An exciton screened by a two-dimensional electron gas in a magnetic field

Static Thomas–Fermi screening with length r₀ = 10 gives v = 1/r − ∫₀^∞ e^(−t) dt/√(r² + 100t²). In excitonic units the relative motion in the continuum plane has H = −½∇² + V, with V = −v + 0.125r² for equal masses and zero pseudomomentum in a field B = 1. Enclose E, the lowest level with angular momentum m = 0.

Bounds are rounded outwards (lower ones down, upper ones up), and coefficients so as to raise the parabola. Gaps and percentages come from the printed numbers.

Near 0, v ≈ 1/r − 0.1 ln(11.23/r), and far out v ≈ 100/r³ − 90000/r⁵. Since V ≥ −1/r, the Coulomb level with no nodes, n = 1/2, gives E ≥ −1²/(2·0.5²) = −2. V is concave in r², so it lies below the parabola −1.359 + 0.754r² that touches at r = 0.9. Its frequency is ω = √1.508, so E ≤ −1.359 + ω ≤ −0.13.

The positive function ψ = (r + 0.12)^(−0.00456) exp(−1.962r) has
  Hψ/ψ = V − 1.924722 + 1/r − 0.02794672/(r + 0.12) − 0.0022903968/(r + 0.12)².
Interval arithmetic shows that this exceeds −1.64 everywhere, so by Barta's theorem E does too.
Some values, each from the unrounded v:
r | r·v | V | parabola | Hψ/ψ
0.01 | 0.993 | −99.3 | −1.36 | −1.57
0.05 | 0.973 | −19.5 | −1.36 | −1.63
0.1 | 0.953 | −9.53 | −1.35 | −1.62
0.2 | 0.919 | −4.59 | −1.33 | −1.62
0.4 | 0.865 | −2.14 | −1.24 | −1.63
0.5 | 0.842 | −1.65 | −1.17 | −1.63
0.7 | 0.801 | −1.08 | −0.990 | −1.62
1 | 0.749 | −0.624 | −0.605 | −1.58
2 | 0.621 | 0.190 | 1.66 | −1.25

Temple's E ≥ ⟨H⟩ − variance/(ρ − ⟨H⟩) needs a floor ρ under all but one level of m = 0. Counting nodes in a staircase below V gives ρ = 0.67. The trial φ = (1 − 0.1r)exp(−1.9r) has Hφ = (−1.99 + 0.1805r)exp(−1.9r) + (V + 1/r)φ, so ⟨H⟩ ≈ 2.01081 − 3.66760 + 0.04642 = −1.61037, the first term being kinetic, with variance 0.00370. Subtracting 0.00370/2.28 gives E ≥ −1.612.

Lehmann's and Ritz's bounds from (1 + (α − 2)r)exp(−αr), with a geometric sequence of α chosen afresh in each row. The moments (uncertified) are Ritz's, and the variance is that of the mixture with the highest Temple bound. Gaps are relative to the last ⟨v⟩.
functions | first α | ratio | ⟨r⟩ | ⟨v⟩ | variance | lower | upper | gap/⟨v⟩ | seconds, given the α
1 | 1.9 | – | 0.498 | 3.67 | 0.0037 | −1.6120 | −1.6103 | 4.7e-4 | 0.05
2 | 2.3 | 1.5 | 0.498 | 3.65 | 6.7e-4 | −1.61095 | −1.61073 | 6.0e-5 | 0.03
3 | 0.88 | 2 | 0.496 | 3.65 | 2.1e-4 | −1.610946 | −1.610870 | 2.1e-5 | 0.03
5 | 2 | 1.3 | 0.496 | 3.65 | 4.9e-5 | −1.610893 | −1.610876 | 4.7e-6 | 0.04
8 | 3 | 1.2 | 0.496 | 3.65 | 9.3e-6 | −1.6108802 | −1.6108776 | 7.1e-7 | 0.07
12 | 2 | 1.3 | 0.496 | 3.65 | 9.6e-7 | −1.61087816 | −1.61087778 | 1.0e-7 | 0.2

So −1.61087816 ≤ E ≤ −1.61087778. Half of the variance comes from r < 0.16 with one function, and from r < 0.011 with 12. Relative to ⟨v⟩, the earlier lower bounds fall short of the best upper one by 11% (Coulomb) and 0.80% (Barta).

Varying r₀:
r₀ | parabola | lower | upper
3.5 | 0.085 | −1.2554 | −1.2553
7 | −0.065 | −1.5124 | −1.5123
10 | −0.13 | −1.6109 | −1.6108
14 | −0.183 | −1.6859 | −1.6858
28 | −0.264 | −1.7962 | −1.7961